Quantum bond vibrations in an acyclic C₁₄H₁₆²⁻ skeleton

In a Su–Schrieffer–Heeger model without Coulomb terms, 16 π electrons in all, each of spin ½, move on 14 carbon atoms, bonded along 1–2–3–4–5–6–7–8–9–10–11–12, 8–13–14. The one-electron matrix h has −t on each of the 13 bonds, and each t is the coordinate of its own untruncated oscillator, with the potential (t − 1)²/κ and the quantum ω. In units of an unstrained bond's hopping, κ = 1 and ω = 0.1. Enclose the ground energy E, counted from the free oscillators' zero-point energy.

Bounds are rounded outwards (lower ones down, upper ones up), and both terms of a bond's energy are rounded so as to lower it. The tables' gaps come from the printed numbers.

At t = 1, det(x + h) = x¹⁴ − 13x¹² + 65x¹⁰ − 158x⁸ + 194x⁶ − 113x⁴ + 26x² − 1. The occupied Hückel levels are −2.083, −1.811, −1.536, −1.323, −0.859, −0.697, −0.218, 0.218, which give −16.618. A Lewis structure that doubles 1–2, 3–4, 5–6, 7–8, 9–10, 11–12, at t = 2, gives E ≤ −6·3 = −18.

At any geometry the electrons' energy is at least −tr|X| + 2μ, with X = h − μ, and tr|X| ≤ tr(A + XA⁻¹X)/2 for every matrix A > 0. That is quadratic in the t's, so H lies above a set of softened harmonic oscillators. For μ = 0 and a diagonal A, each atom adds −A/2. A bond gains −ct², with c the mean of 1/A on its two atoms, and its ground energy is −c/(1 − κc) + (ω/2)(√(1 − κc) − 1).
A = 2.4, as in McClelland's bound, gives E ≥ −14·1.2 − 13(0.7143 + 0.0119) = −26.2406. Better, take A = 1.9 on the three atoms with one bond, 2.4 on the ten atoms with two bonds and 2.8 on the one atom with three bonds:
three bonds of type 1–2: c = 215/456, 1 − κc = 241/456, energy −0.8922 − 0.0137
seven bonds of type 2–2: c = 5/12, 1 − κc = 7/12, energy −0.7143 − 0.0119
three bonds of type 2–3: c = 65/168, 1 − κc = 103/168, energy −0.6311 − 0.0109
So E ≥ −(3·1.9 + 10·2.4 + 1·2.8)/2 − 3·0.9059 − 7·0.7262 − 3·0.642 = −25.9771.

From above, relaxing the bonds to t = 1 + κp, with p the bond order, moves the levels to −3.29, −2.94, −2.53, −2.22, −1.60, −1.32, −0.33, 0.33, at an elastic cost of 5.617. From the unrounded levels, that determinant gives E ≤ −22.175, and mixing in states with one phonon and one electron–hole pair gives E ≤ −22.235 (30 ms). The unrounded levels' HOMO–LUMO gap goes from 0.479 to 0.993. The tables give upper minus lower bound relative to the upper bound's gain over Hückel, here 5.617. The choice A = |X|, with μ at the Fermi level, makes the inequality exact at one geometry. At the relaxed one its diagonal is 1.73, 2.31, 2.04, 2.21, 2.09, 2.17, 2.12, 2.38, 2.16, 2.08, 2.30, 1.76, 2.28, 1.80. The first two rows are worked above, and the last bound is a separate certificate with a full matrix A.
A | E ≥ | gap
a number | −26.2406 | 71%
by number of bonds | −25.9771 | 67%
|X| with every t ≈ 1.64 | no bound: the oscillators are unstable | undefined
|X| at the relaxed geometry | no bound: the oscillators are unstable | undefined
optimized (50 ms) | −22.487 | 4.5%

The optimized A leaves frequencies of 0.30, 0.31, 0.37, 0.43, 0.45, 0.49, 0.56, 0.62, 0.66, 0.71, 0.73, 0.74, 0.76 times ω. Against the determinant it loses 0.312, 5.9% of that in the potential's minimum and 94.1% in zero-point energy, while the phonon admixture gains 0.060. Uncertified:
bonds | Hückel p | relaxed t | mean t in the lower bound
1–2 | 0.79 | 1.83 | 1.82
2–3 | 0.57 | 1.51 | 1.51
3–4 | 0.61 | 1.61 | 1.61
4–5 | 0.67 | 1.70 | 1.66
5–6 | 0.55 | 1.47 | 1.50
6–7 | 0.72 | 1.78 | 1.73
7–8 | 0.48 | 1.44 | 1.46
8–9 | 0.58 | 1.59 | 1.56
8–13 | 0.48 | 1.43 | 1.42
9–10 | 0.67 | 1.71 | 1.68
10–11 | 0.54 | 1.46 | 1.47
11–12 | 0.81 | 1.87 | 1.84
13–14 | 0.84 | 1.88 | 1.87

one change | range of relaxed t | E ≥, relaxed A | E ≥, optimized A | E ≤ | gap
ω = 0.03 | as above | unstable | −22.274 | −22.194 | 1.4%
ω = 0.3 | as above | unstable | −23.035 | −22.336 | 12%
ω = 0.5 | as above | unstable | −23.530 | −22.419 | 19%
ω = 1 | as above | unstable | −24.644 | −22.581 | 35%
κ = 0.1 | 1.05 to 1.09 | −17.209 | −17.209 | −17.177 | 5.7%
κ = 0.2 | 1.09 to 1.17 | −17.799 | −17.797 | −17.736 | 5.5%
κ = 0.3 | 1.14 to 1.26 | −18.387 | −18.384 | −18.296 | 5.2%
κ = 1.2 | 1.50 to 2.07 | unstable | −23.667 | −23.367 | 4.4%
κ = 1.5 | 1.61 to 2.34 | unstable | −25.458 | −25.071 | 4.6%